Sums of squares for the gap of a 6-state chain with a matrix-product ground state

On an infinite chain with the states |0⟩, |1⟩, |2⟩, |3⟩, |4⟩, |5⟩, Ω has amplitudes ⋯A(s₁)A(s₂)⋯, where
A(0) = [[0,1,0], [0,0,0], [0,0,0]]
A(1) = [[0,1,0], [0,0,1], [0,0,0]]
A(2) = [[0,0,0], [1,0,0], [0,1,0]]
A(3) = [[1,0,0], [0,−1,0], [0,0,0]]
A(4) = [[0,0,0], [0,0,0], [1,0,0]]
A(5) = [[0,0,0], [0,0,0], [0,0,1]]
In H = Σhᵢ, each h = P₁ + P₂ + 3P₃ + 2P₄ + 3P₅ + 3P₆ acts on 2 adjacent sites. The P's project on the spans of these orthogonal vectors (squared norms in brackets):
P₁: φ₁ = |00⟩ (1); φ₂ = |04⟩ (1); φ₃ = |05⟩ (1); φ₄ = |10⟩ (1); φ₅ = |24⟩ (1); φ₆ = |25⟩ (1); φ₇ = |34⟩ (1); φ₈ = |35⟩ (1); φ₉ = |42⟩ (1); φ₁₀ = |44⟩ (1); φ₁₁ = |45⟩ (1); φ₁₂ = |50⟩ (1); φ₁₃ = |51⟩ (1); φ₁₄ = |53⟩ (1)
P₂: φ₁₅ = |01⟩ − |11⟩ (2)
P₃: φ₁₆ = |12⟩ − |33⟩ (2); φ₁₇ = |20⟩ − |21⟩ + |55⟩ (3); φ₁₈ = 6|02⟩ − 3|12⟩ + 4|20⟩ + 2|21⟩ − 3|33⟩ − 2|55⟩ (78)
P₄: φ₁₉ = |03⟩ − |13⟩ (2); φ₂₀ = |15⟩ − |30⟩ + |31⟩ (3); φ₂₁ = 3|03⟩ + 3|13⟩ + 2|15⟩ + 4|30⟩ + 2|31⟩ (42)
P₅: φ₂₂ = |14⟩ + |32⟩ (2); φ₂₃ = |40⟩ − |41⟩ (2); φ₂₄ = |40⟩ + |41⟩ − 2|52⟩ (6); φ₂₅ = 3|14⟩ − 6|23⟩ − 3|32⟩ − 2|40⟩ − 2|41⟩ − 2|52⟩ (66)
P₆: φ₂₆ = |22⟩ − |43⟩ (2); φ₂₇ = |22⟩ + |43⟩ − 2|54⟩ (6)
Bound the bulk gap Δ.

All bounds are rounded outwards (lower ones down, upper ones up). The percentage width comes from the printed bounds, as does the percentage after “at least”, which is rounded down.

The entries of A(s₁)A(s₂) give the 2-site states that occur in Ω:
(1,1): |02⟩ + |12⟩ + |33⟩
(1,2): −|03⟩ − |13⟩ + |30⟩ + |31⟩
(1,3): |01⟩ + |11⟩
(2,1): |14⟩ + |23⟩ − |32⟩
(2,2): |12⟩ + |20⟩ + |21⟩ + |33⟩
(2,3): |15⟩ − |31⟩
(3,1): |22⟩ + |43⟩ + |54⟩
(3,2): −|23⟩ + |40⟩ + |41⟩ + |52⟩
(3,3): |21⟩ + |55⟩
They span 9 of 36 dimensions. Products of length 2 span all 3×3 matrices and 3 sites have exactly 9 zero-energy states. So on any longer stretch those differ only by their end indices, and Ω is the infinite chain's only one.

The transfer map E(X) = ΣA(s)XA(s)ᵀ is [[1,2,0], [1,1,1], [1,1,1]] on X₁₁,X₂₂,X₃₃, [[−1,1], [1,0]] on X₁₂,X₂₃ (likewise transposed) and 0 on X₁₃ (likewise transposed). From x⁴(x − 3)(x² + x − 1)² = 0 its top eigenvalue is λ = 3, with left eigenvector L = diag(3, 4, 2) and right R = diag(1, 1, 1). The next in modulus is −1.62, so the correlation length is 1.62.

Upper bound. Superpose, with phases zˣ = e^(ikx), the states in which site x has B in place of A, where B(0) = 2e₂₂, B(1) = 2e₂₂ − e₃₃, B(2) = 0, B(3) = e₂₁ + e₃₂, B(4) = 0, B(5) = 0 in matrix units eᵢⱼ. A term of H feels only the copies with B under it, and each φ with N ≠ 0 contributes:
φ | N = ⟨φ|BA + zAB⟩ | weight × tr(N†LNR)/‖φ‖²
φ₁ | 2ze₁₂ | 12
φ₄ | 2ze₁₂ | 12
φ₁₃ | −ze₃₃ | 2
φ₁₄ | ze₃₂ | 2
φ₁₅ | ze₂₃ | 2
φ₁₆ | (1+z)e₂₁ | 12 + 12 cos k
φ₁₈ | (3+3z)e₂₁ + (6+12z)e₃₂ | 216/13 + (180/13) cos k
φ₁₉ | −ze₂₂ | 4
φ₂₁ | 6ze₁₁ + (−6−9z)e₂₂ | 192/7 + (144/7) cos k
φ₂₅ | (−6−6z)e₃₁ | 72/11 + (72/11) cos k
The sum 96686/1001 + (53016/1001) cos k, over λ²tr(LR) = 81, is the energy per site: 3970/7371 at k = π. Copies 0,1,2,3 sites apart overlap by 40/27, −4/9, 68/243, −104/729, and the Fourier sum of all overlaps is the squared norm per site, 32/9. So Δ ≤ 0.152. The single mode Σₓe^(ikx)(Oₓ − ⟨O⟩)Ω with O = |1⟩⟨3| and k = π gives 0.966. Optimizing B on 1, 2 sites (45, 270 parameters, 0.3 s) gives Δ ≤ 0.146, 0.132 at k = π.

Lower bounds. Let εₘ be the least nonzero level of m consecutive terms with open ends. Terms more than 1 apart commute, so their products are ≥ 0, and ‖h‖ ≤ 3. Squaring the block and adding its translates, as Knabe did, then gives Δ ≥ (mεₘ − 3)/(m − 1), which no length below makes positive. More flexibly, a semidefinite program makes Σᵢⱼhᵢhⱼ/(m − |i − j|) − γΣhᵢ/m + Y⊗1 − 1⊗Y ≥ 0 on the block, where Y acts on the excited states of m − 1 terms, within each class of strings that they connect. Over all translates Y cancels and only distant products are missing, so H² ≥ γH and Δ ≥ γ.
m | largest matrix | εₘ ≥ | unknowns in Y | γ | seconds
2 | 38 | 0.1483 | 40 | fails (≈ −0.83) | 0.1
3 | 213 | 0.2092 | 2165 | 0.0844 | 12

What mattered at m = 3. Each version of that inequality is limited by a worst block state (uncertified), whose products at distance 0, 1, … add up to about the best γ, in units of its energy. With Y = 0 it has 24, 52, 24% of its energy on successive terms, whereas Y forces equal shares.
version | % of its energy in the leading parts of h | products by distance | γ
Y = 0 | P₃: 32, P₁: 31, P₅: 28, P₄: 7, the rest: 2 | 2.273, −3.023, 0.171 | none
no products beyond distance 1 | P₁: 42, P₅: 20, P₃: 17, P₄: 13, the rest: 8 | 1.952, −2.179 | none
full | P₁: 61, P₄: 20, P₂: 7, P₃: 7, the rest: 5 | 1.4320, −1.4637, 0.1162 | 0.0844
The best trial state puts 59, 7, 7, 23, 3, 1% of its energy in P₁, P₂, P₃, P₄, P₅, P₆.

So 0.0844 ≤ Δ ≤ 0.132, a width of 36% of the upper bound. The level ε₃ exceeds Δ by at least 58%. A ring of 5 sites has gap 0.267 (uncertified), but these bounds are for the infinite chain.